Delsarte–Yudin bounds for 37 axes on ℝP² with the Yukawa repulsion exp(−10r)/r

N = 37 undirected axes in ℝ³ act as classical particles. Two at an angle θ have the distance r = sin θ. The energy E sums exp(−10r)/r over all 666 pairs, and E₀ is its minimum.

Bounds are rounded outwards (lower ones down, upper ones up). Gaps come from the printed bounds, and shares of the gap are rounded so that they add up.

Write exp(−10r)/r as f(t), with t = cos²θ. The zonal polynomials of ℝP² are P₁ = (3t − 1)/2, P₂ = (35t² − 30t + 3)/8, P₃ = (231t³ − 315t² + 105t − 5)/16, P₄ = (6435t⁴ − 12012t³ + 6930t² − 1260t + 35)/128, P₅ = (46189t⁵ − 109395t⁴ + 90090t³ − 30030t² + 3465t − 63)/256, … By the addition theorem, each structure factor S_k = 1 + (2/37) Σ_pairs P_k(t) is a sum of squares. For h = Σ c_k P_k,
E = 684.5 c₀ − 18.5 h(1) + Σ_pairs (f − h) + 18.5 Σ_(k≥1) c_k S_k,
so E₀ ≥ 684.5 c₀ − 18.5 h(1) if h ≤ f and c₁, c₂, … ≥ 0.

Where should h touch f? The uniform moments are ⟨t^j⟩ = 1/3, 1/5, 1/7, 1/9, 1/11, 1/13, 1/15, 1/17, … If S₁ to S_m vanished, a particle's 36 partners would have Σ t^j = 37⟨t^j⟩ − 1 = 34/3, 32/5, 30/7, 28/9, 26/11, 24/13, 22/15, 20/17, … up to j = m. Rule m, the Gauss or Radau quadrature for these sums, puts w partners at each root t of a polynomial. As f's derivatives are nonnegative, its Hermite interpolant there is an h ≤ f. Each has c_k ≥ 0, and proves E₀ ≥ 18.5 Σ w f. The last column is the rule's own 1 + Σ w P_(m+1)(t), which no real configuration can make negative. All entries are calculated from the unrounded t and w.
m | polynomial | t (w) | f(t) | lower bound | S_(m+1)
1 | 54t − 17 | 0.315 (36) | 0.0003070 | 0.20 | −12
2 | t(85t − 48) | 0 (15.93), 0.565 (20.07) | 4.540×10⁻⁵, 0.002067 | 0.78 | −9.7
3 | 1085t² − 870t + 81 | 0.108 (23.28), 0.694 (12.72) | 8.354×10⁻⁵, 0.007182 | 1.72 | −7.7
4 | t(1701t² − 1750t + 345) | 0 (10.07), 0.266 (17), 0.763 (8.93) | 4.540×10⁻⁵, 0.0002218, 0.01578 | 2.68 | −5.8
5 | 2541t³ − 3150t² + 945t − 40 | 0.050 (16.31), 0.390 (12.77), 0.799 (6.91) | 6.016×10⁻⁵, 0.0005210, 0.02510 | 3.352 | −3.7
6 | t(3432t³ − 4851t² + 1890t − 175) | 0 (6.96), 0.135 (12.92), 0.465 (10.11), 0.814 (6.01) | 4.540×10⁻⁵, 9.811×10⁻⁵, 0.0009106, 0.03092 | 3.636 | −0.53
7 | 57915t⁴ − 84084t³ + 34650t² − 3780t + 35 | 0.010 (8.64), 0.154 (11.68), 0.473 (9.74), 0.815 (5.94) | 4.802×10⁻⁵, 0.0001100, 0.0009693, 0.03137 | 3.653 | 7.0
At m = 8, the rule has a root outside (0, 1). Rule 7 has S₉ = 1.1, S₁₀ = −3.3, S₁₁ = 2.8, S₁₂ = −1.2, S₁₃ = 2.2.

For an explicit h of degree 4, round the nodes to 0, 0.25, 0.25, 0.75, 0.75 (doubled where h is tangent). Calculated unrounded and shown to 5 decimals, f's divided differences are
order 0: 0.00005, 0.0002, 0.0002, 0.01348, 0.01348
order 1: 0.00062, 0.00129, 0.02655, 0.16171
order 2: 0.00268, 0.05052, 0.27032
order 3: 0.06379, 0.43959
order 4: 0.50106
h = 0.00005 + 0.00062t + 0.00268t(t − 0.25) + 0.06379t(t − 0.25)² + 0.50106t(t − 0.25)²(t − 0.75)
= 0.00005 − 0.01955t + 0.19t² − 0.56253t³ + 0.50106t⁴
= 0.00684 + 0.03011 P₁ + 0.03628 P₂ + 0.02582 P₃ + 0.00997 P₄.
Here f − h = t(t − 0.25)²(t − 0.75)² f⁽⁵⁾(ξ)/120 ≥ 0, h(1) = 0.10902 and E₀ ≥ 2.6.

Rule 7 violates S₁₀ ≥ 0. Linear programs go further, with h ≤ f proved in interval arithmetic.
degree | k > 7 held at S_k ≈ 0 | nearest shells t (w) with w ≥ 0.01, uncertified | lower bound | next S_k ≤ −0.002 (k ≤ 24) | seconds
10 | 9, 10 | 0.21 (5.79), 0.48 (9.3), 0.815 (5.9) | 3.661 | S₁₁ = −2.1 | 0.1
11 | 9, 10, 11 | 0.335 (3.55), 0.497 (7.78), 0.816 (5.83) | 3.675 | S₁₂ = −1.4 | 0.09
12 | 9, 10, 11, 12 | 0.401 (5.09), 0.519 (5.51), 0.817 (5.78) | 3.6824 | S₁₅ = −0.80 | 0.1
15 | 9, 10, 11, 12, 15 | 0.404 (5.2), 0.521 (5.36), 0.817 (5.78) | 3.6826 | S₁₈ = −0.70 | 0.1
24 | 9, 10, 11, 12, 15, 19, 20, 23 | 0.433 (3.13), 0.525 (4.83), 0.817 (5.78) | 3.6830 | – | 0.2

The best of 1000 numerical descents has, numerically, the point group D3d, 9 kinds of site and the Delaunay coordinations 5 (×6), 6 (×31), with t from 7×10⁻⁶ to 0.842. Its verified energy gives 3.6830 ≤ E₀ ≤ 3.7814. Relative to the upper bound, the gap is 95% at degree 1, 79% at 2, 55% at 3, 29% at 4, 11% at 5, 3.8% at 6, 3.4% at 7, 3.2% at 10, 2.8% at 11, 2.6% at 12, 2.6% at 15 and 2.6% at 24.

Of the remaining gap of 0.0984, Σ (f − h) supplies 58.0% (all shares are uncertified, and from unrounded values). Here the trial's pairs are assigned to the relaxed optimum's nearest shell in t:
r | partners, relaxed | partners, trial | share of gap
0.428 | 5.78 | 5.84 | 55.2%
0.689 | 4.83 | 5.19 | 1.7%
0.753 | 3.13 | 2.76 | under 0.1%
0.785 | 2.63 | 2.92 | 0.4%
0.918 | 8.33 | 7.3 | 0.4%
0.946 | 2.30 | 3.08 | under 0.1%
0.976 | 3.20 | 2.92 | 0.1%
1.000 | 5.80 | 6 | 0.2%
The S_k supply 42.0%, with 4.4% from those that the next table leaves out. Forbidding P_k at degree 24 adds the last column to the relative gap. A 0 means zero within the solvers' tolerance.
k | c_k | relaxed S_k | trial S_k | share of gap | loss
1 | 0.0552 | 0 | 7.4×10⁻⁵ | 0.1% | 96%
2 | 0.0717 | 0 | 0.0014 | 1.9% | 89%
3 | 0.0632 | 0 | 0.0062 | 7.3% | 69%
5 | 0.0200 | 0 | 0.022 | 8.3% | 22%
6 | 0.00565 | 0 | 0.059 | 6.3% | 7.8%
7 | 0 | 0.40 | 0.75 | 0% | 0
8 | 0 | 6.4 | 5.4 | 0% | 0
9 | 0.00143 | 0 | 0.34 | 9.0% | 0.55%
10 | 0.00194 | 0 | 0.13 | 4.7% | 0.46%

No slack term can exceed the gap, so a ground state has every r ≥ 0.27 (by interval bounds on the last f − h; the trial's least is 0.398) and S₁ ≤ 0.0984/(18.5c₁) ≤ 0.097.